Which solvable potential comes closest to the Hellmann pseudopotential?

In the continuum in three dimensions, H = −½∇² + V(r) in atomic units, with V(r) = −1/r + 5e^(−0.5r)/r. With n radial nodes, bound the levels (n = 0, ℓ = 3), (n = 1, ℓ = 2), (n = 0, ℓ = 4) and (n = 0, ℓ = 6) by pointwise comparison with solvable potentials. Errors, in brackets, are relative to the binding energy.

Bounds are rounded outwards (lower ones down, upper ones up). Errors and the gap come from the printed numbers.

Let U be V plus the centrifugal term. If U − W ≥ c everywhere, min–max puts each level above c plus W's level, and U − W ≤ c puts it below. Each c is proved in interval arithmetic, for rounded parameters. Only some of the forms tried are listed. On each side the last is the best, leaving aside any that barely improves on a simpler one. Errors are measured from the middle of the node count's interval.

For n = 0, ℓ = 3, U = −1/r + 5e^(−0.5r)/r + 6/r², and a validated node count gives −0.030365 < E < −0.030364.
- The Coulomb form, W = ½[s(s − 1)/r² − b/r], has the level ½[−b²/(2n + 2s)²]. With s = 4 and b = 1.97: W = 6/r² − 0.985/r and U − W ≥ −0.000833, tightest at r ≈ 16. Adding ½[−(1.97/8)²] ≈ −0.030320 gives E ≥ −0.03116 (2.6%).
- The Pöschl–Teller form, W = ½[α²s(s − 1)/sinh²(αr) − α²b(b + 1) sech²(αr)], has the level ½[−α²(b − s − 2n)²] if b > s + 2n. With α = 0.068, s = 3.23 and b = 4.87: W = 0.0166531048/sinh²(0.068r) − 0.0660929128 sech²(0.068r) and U − W ≥ −0.024733, tightest at r ≈ 11 and 22. Adding ½[−(0.068·1.64)²] ≈ −0.006218 gives E ≥ −0.03096 (2.0%).
- From below, the search found no gain from moving s away from 4 in the Coulomb form.
- Pöschl–Teller, with α = 0.046, s = 4.61 and b = 9.56: W = 0.0176073418/sinh²(0.046r) − 0.1068089088 sech²(0.046r) and U − W ≤ 0.00003, tightest at r ≈ 19 and ∞. Adding ½[−(0.046·4.95)²] ≈ −0.02592 gives E ≤ −0.0258 (15%).
- Kratzer, with s = 5.18 and b = 3.06: W = 10.8262/r² − 1.53/r and U − W ≤ 0.01459, tightest at r ≈ 18. Adding ½[−(3.06/10.36)²] ≈ −0.04362 gives E ≤ −0.0290 (4.5%).
The gap is 6.5%. This is how far the two best curves lie from U:
r | 8.9 | 13 | 18 | 25 | 34
probability inside r | 2% | 15% | 48% | 84% | 98%
Pöschl–Teller, below | 0.00115 | 0.00028 | 0.00019 | 0.00022 | 0.00239
Kratzer, above | 0.00941 | 0.00180 | 0.00001 | 0.00111 | 0.00318

For n = 1, ℓ = 2, U = −1/r + 5e^(−0.5r)/r + 3/r², and a validated node count gives −0.02724 < E < −0.02723.
- Coulomb, with s = 3 and b = 1.97: W = 3/r² − 0.985/r and U − W ≥ −0.00084, tightest at r ≈ 16. Adding ½[−(1.97/8)²] ≈ −0.03032 gives E ≥ −0.0312 (15%).
- Pöschl–Teller, with α = 0.069, s = 2.7 and b = 5.98: W = 0.010926495/sinh²(0.069r) − 0.0993630222 sech²(0.069r) and U − W ≥ −0.02491, tightest at r ≈ 7.7 and 27. Adding ½[−(0.069·1.28)²] ≈ −0.00390 gives E ≥ −0.0289 (6.1%).
- The pseudoharmonic form, W = ½[s(s − 1)/r² + b²r²], has the level ½[b(4n + 2s + 1)]. With s = 3.76 and b = 0.00516: W = 5.1888/r² + 0.0000133128r² and U − W ≤ −0.04666, tightest at r ≈ 35. Adding ½[0.00516·12.52] ≈ 0.03230 gives E ≤ −0.0143 (47%).
- Pöschl–Teller, with α = 0.033, s = 3.78 and b = 11.5: W = 0.0057218238/sinh²(0.033r) − 0.078271875 sech²(0.033r) and U − W ≤ 0.00039, tightest at r ≈ 25 and ∞. Adding ½[−(0.033·5.72)²] ≈ −0.01782 gives E ≤ −0.0174 (36%).
- Kratzer, with s = 4.43 and b = 2.86: W = 7.59745/r² − 1.43/r and U − W ≤ 0.01006, tightest at r ≈ 21. Adding ½[−(2.86/10.86)²] ≈ −0.03468 gives E ≤ −0.0246 (9.7%).

For n = 0, ℓ = 4, U = −1/r + 5e^(−0.5r)/r + 10/r², and a validated node count gives −0.0199451 < E < −0.0199450.
- Pöschl–Teller, with α = 0.041, s = 3.45 and b = 5.8: W = 0.00710432625/sinh²(0.041r) − 0.03314932 sech²(0.041r) and U − W ≥ −0.015522, tightest at r ≈ 17 and 32. Adding ½[−(0.041·2.35)²] ≈ −0.004642 gives E ≥ −0.02017 (1.1%).
- Coulomb, with s = 5 and b = 2: W = 10/r² − 1/r and U − W ≥ 0, tightest at r = ∞. Adding ½[−(2/10)²] ≈ −0.0200000 gives E ≥ −0.020000 (0.28%).
- Pöschl–Teller, with α = 0.031, s = 5.47 and b = 11.5: W = 0.01174865745/sinh²(0.031r) − 0.069071875 sech²(0.031r) and U − W ≤ 0.00007, tightest at r ≈ 27 and ∞. Adding ½[−(0.031·6.03)²] ≈ −0.01747 gives E ≤ −0.0174 (13%).
- Kratzer, with s = 5.89 and b = 2.68: W = 14.40105/r² − 1.34/r and U − W ≤ 0.006568, tightest at r ≈ 26. Adding ½[−(2.68/11.78)²] ≈ −0.025879 gives E ≤ −0.01931 (3.2%).

For n = 0, ℓ = 6, U = −1/r + 5e^(−0.5r)/r + 21/r², and a validated node count gives −0.0102040099 < E < −0.0102040098.
- Pöschl–Teller, with α = 0.02, s = 4.7 and b = 8.32: W = 0.003478/sinh²(0.02r) − 0.01550848 sech²(0.02r) and U − W ≥ −0.0076307, tightest at r ≈ 35 and 62. Adding ½[−(0.02·3.62)²] ≈ −0.0026209 gives E ≥ −0.010252 (0.47%).
- Coulomb, with s = 7 and b = 2: W = 21/r² − 1/r and U − W ≥ 0, tightest at r = ∞. Adding ½[−(2/14)²] ≈ −0.0102040816 gives E ≥ −0.010204082 (0.00071%).
- Pöschl–Teller, with α = 0.016, s = 7.33 and b = 15.9: W = 0.0059390592/sinh²(0.016r) − 0.03439488 sech²(0.016r) and U − W ≤ 0.000111, tightest at r ≈ 51. Adding ½[−(0.016·8.57)²] ≈ −0.0094009 gives E ≤ −0.00928 (9.1%).
- Kratzer, with s = 7.59 and b = 2.32: W = 25.00905/r² − 1.16/r and U − W ≤ 0.001597, tightest at r ≈ 50. Adding ½[−(2.32/15.18)²] ≈ −0.011679 gives E ≤ −0.01008 (1.2%).

By these comparisons, the step from (n = 0, ℓ = 3) up to (n = 1, ℓ = 2) is between 0.0001 and 0.0064, which proves their order.